Weighted clusters for the mixed-spin (1/2, 1) XXZ model on the two-sublattice simple cubic lattice, Δ = 0.5

Spins 1/2 (A sites) and 1 (B sites) sit on the infinite simple cubic lattice. Its 3D cell has two sites (A, B), and B(0,1,0) is B shifted by (0,1,0) cells. Each cell's six bonds are equivalent, with J = 1: A–B, A–B(0,1,0), A–B(0,0,−1), A–B(−1,1,0), A–B(−1,0,−1), A–B(−1,1,−1).
H = Σ J (SˣᵢSˣⱼ + SʸᵢSʸⱼ + Δ SᶻᵢSᶻⱼ) counts each bond once, with Δ = 0.5 and ħ = 1. Bound the ground-state energy per site, e.

Bounds are rounded outwards (lower ones down, upper ones up), and the levels in the term-by-term sum down. Gaps and percentages come from the printed numbers.

Let t be the mean of ⟨SˣSˣ + SʸSʸ⟩ over the bonds and z that of ⟨SᶻSᶻ⟩ over the bonds. Then e = 3t + 1.5 z. One bond splits by its total Sᶻ, with levels −0.125 ± √0.515625, 0.25. Term by term, e ≥ −3 × 0.8431 = −2.5293.

Any state bounds e from above. These repeat a unit along the given cell vectors, perhaps with commuting or disjoint gates on top, so that interval arithmetic can evaluate them on the infinite lattice.
optimized unit | repeated by | e ≤
two unentangled spins | (1,0,0) (0,1,0) (0,0,1) | −1.5 + 10⁻⁶
two spins with 6 commuting gates exp(−iθSᶻSᶻ), one a bond, in local axes | (1,0,0) (0,1,0) (0,0,1) | −1.6023
one 12-site cluster | (1,1,1) (1,−1,−1) (1,−2,1) | −1.5597
two 12-site clusters joined by two 4-site, four 3-site and two 2-site gates | (2,−1,1) (1,1,−1) (0,2,2) | −1.5855

For Anderson's cluster bound, spread one cell's total couplings, 6 for t and 3 for z, over the matching terms in a cluster, to make an operator W. Averaged over its symmetry copies, ⟨W⟩ = 2e in the ground state, so e ≥ λ/2 for its lowest eigenvalue λ. The weights can be tuned, and other terms added with weights that cancel over equivalent places, since neither changes that average. These are six of 37 clusters tried with tuned weights, each the best trade-off of bound and simplicity in its size range, except V, picked as a weaker contrast:
I, A with two of its six neighbours: A, B(−1,1,−1), B
II, A with four of its six neighbours: A, B(0,1,0), B(0,0,−1), B(−1,1,0), B(−1,0,−1)
III, A with five of its six neighbours: A, B(−1,1,−1), B(0,1,0), B(0,0,−1), B(−1,1,0), B(−1,0,−1)
IV, A with its six neighbours: A, B, B(0,1,0), B(0,0,−1), B(−1,1,0), B(−1,0,−1), B(−1,1,−1)
V, B with its six neighbours: B, A, A(0,−1,0), A(0,0,1), A(1,−1,0), A(1,0,1), A(1,−1,1)
VI, A with its six neighbours and four further sites: A, B(−1,1,−1), B, B(0,1,0), B(0,0,−1), B(−1,1,0), B(−1,0,−1), A(0,−1,0), A(0,0,1), A(1,−1,0), A(1,0,1)

The table has certified lower bounds on e, with the number of free weights in brackets. The gap is from a row's best bound to the best trial state's energy, relative to that energy's magnitude, 1.6023.
cluster | sites | bonds | equal weights | tuned weights | added one- and two-site terms | added three-site terms | gap | seconds
I | 3 | 2 | −2.0342 | none free | none free | not run | 27% | <0.1
II | 5 | 4 | −1.7735 | none free | none free | none free | 11% | 0.2
III | 6 | 5 | −1.7199 | −1.7199 (2) | −1.7199 (6) | −1.7199 (17) | 7.3% | 0.8
IV | 7 | 6 | −1.6839 | none free | none free | none free | 5.1% | 0.3
V | 7 | 6 | −1.8616 | none free | none free | none free | 16% | 0.2
VI | 11 | 14 | −1.7827 | −1.6698 (8) | −1.6690 (23) | not run | 4.2% | 13
On VI, tuned weights close 63% of the gap from −1.7827 and added one- and two-site terms 0.44%. The 6 sites of III beat the 7 of V by 0.1417.

Number the sites of IV from 1 to 7. Equal weights put 1 for t on 1–2, 1–3, 1–4, 1–5, 1–6, 1–7; 0.5 for z on 1–2, 1–3, 1–4, 1–5, 1–6, 1–7. For total Sᶻ = 1/2, 3/2, 5/2, 7/2, 9/2, W's lowest levels are −3.3678, −3.3094, −3.1894, −3.0000, −2.7261, and no other sector goes below the least of them. Interval Cholesky factorization proves W ≥ −3.3678, so e ≥ −1.6839.

The best lower bound is the table's entry for VI with added one- and two-site terms, whose certificate isn't printed. So −1.6690 ≤ e ≤ −1.6023, which is 0.1023 to 0.1690 below the unentangled state's −1.5. Quantum Monte Carlo on 1024 sites at temperature 1/20 gives an uncertified −1.6114 ± 0.0005, 86% of the way from the lower bound to the upper.
uncertified mean | optimum of cluster VI | best trial state | difference × coefficient in e
t | −0.5325 | −0.5124 | 0.0603
z | −0.0476 | −0.0434 | 0.0063
The last column adds up to 0.0666, which differs from cluster VI's gap of 0.0667 owing to rounding.

Reusing cluster IV, without added terms, at other values of Δ gives these bounds, beside its uncertified means:
Δ | e ≥ | t | z
−0.1 | −1.6078 | −0.54 | −0.04
0.1 | −1.6328 | −0.54 | −0.04
0.3 | −1.6582 | −0.54 | −0.04
0.7 | −1.7101 | −0.54 | −0.04
0.9 | −1.7366 | −0.54 | −0.04
1.3 | −2.1488 | −0.13 | −0.45
Used as a trial state at another Δ, the original ground state has energy e + (3z)(Δ − 0.5), which can't be below that row's bound. Since e ≤ −1.6023, Δ = 0.9 gives z ≥ (−1.7366 + 1.6023)/1.2 ≥ −0.112 and Δ = −0.1 gives z ≤ (−1.6078 + 1.6023)/(−1.8) ≤ 0.004.